Making a bootstrap see the offset charge of a Cooper-pair box with Josephson energy −6 cos φ − 0.5 sin 3φ + 0.25 cos 4φ

An island has H = 4(n − g)² + V in units of e²/2C, with V = −6 cos φ − 0.5 sin 3φ + 0.25 cos 4φ and offset charge g = 0.1. The phase has period 2π, and n = −i d/dφ counts Cooper pairs, with no cut-off. Bound the ground energy E₀.

Bounds, including those on ε and the shift, are rounded outwards (lower ones down, upper ones up). Gaps come from the printed numbers.

The charging energy is 4n² − 0.8n + 0.04. With u = exp(iφ), n − g has the same commutators as n, so squares alone can't prove more than the ground energy at g = 0. But charges are integers, which makes P = n(n − 1) nonnegative.

The bound that ignores the offset is min ε, where ε is the local energy of any exp F at g = 0. Take
  F = 0.73 cos φ + 0.01 sin 3φ − 0.01 cos 4φ
  ∂F = −0.73 sin φ + 0.03 cos 3φ + 0.04 sin 4φ
  ε = −1.0708 − 3.08 cos φ − 0.0048 sin φ + 1.0658 cos 2φ − 0.0876 sin 2φ + 0.1168 cos 3φ − 0.14 sin 3φ − 0.39 cos 4φ + 0.0876 sin 4φ − 0.1168 cos 5φ − 0.0018 cos 6φ − 0.0048 sin 7φ + 0.0032 cos 8φ
A sum of squares proves ε ≥ −3.48, so E₀ ≥ −3.48. With more harmonics,
  F = 1.13 cos φ − 0.14 cos 2φ + 0.03 cos 3φ + 0.01 sin 3φ − 0.01 cos 4φ
  ε = −2.7318 − 0.0992 cos φ + 0.0288 sin φ − 0.1378 cos 2φ − 0.1356 sin 2φ − 0.0048 cos 3φ − 0.14 sin 3φ + 0.1736 cos 4φ + 0.1356 sin 4φ − 0.2816 cos 5φ − 0.0336 sin 5φ + 0.0592 cos 6φ + 0.0108 sin 6φ − 0.0144 cos 7φ − 0.0048 sin 7φ + 0.0032 cos 8φ
Now ε ≥ −3.27, so E₀ ≥ −3.27.

Level L imposes ⟨O†O⟩ ≥ 0 on products of up to L of V's exponentials, or up to L − 1 and one charge, and ⟨O†PO⟩ ≥ 0 on products of up to L − 1. The duals are checked exactly. The gap is the distance to the best upper bound, relative to the shift E₀(g) − E₀(0) ≈ 0.00456.

L | free moments | lower bound without P | with P | gap | seconds
1 | 24 | −3.2486 | −3.2486 | 91 | 0.03
2 | 74 | −2.8374 | −2.8374 | 1.0 | 0.7
3 | 122 | −2.837301839 | −2.832738078 | 1.6×10⁻⁵ | 3
4 | 170 | −2.8373018172 | −2.8327380037 | 2.2×10⁻⁸ | 16

A trial state with |n| ≤ 30 gives E₀ ≤ −2.8327380036. At g = 0, the last bound without P and a similar trial state put E₀(0) in [−2.8373018172, −2.8373018171], so the shift lies in [0.0045638134, 0.0045638136].

The last optimum without P has ⟨n⟩ = g and ⟨n(n − 1)⟩ = 0.25, so ⟨P⟩ ≥ 0 by itself doesn't exclude it.

As the offset varies:

g | E₀, from level 2 and a trial state
0.2 | [−2.834, −2.820]
0.3 | [−2.820, −2.805]
0.4 | [−2.806, −2.793]
0.5 | [−2.799, −2.788]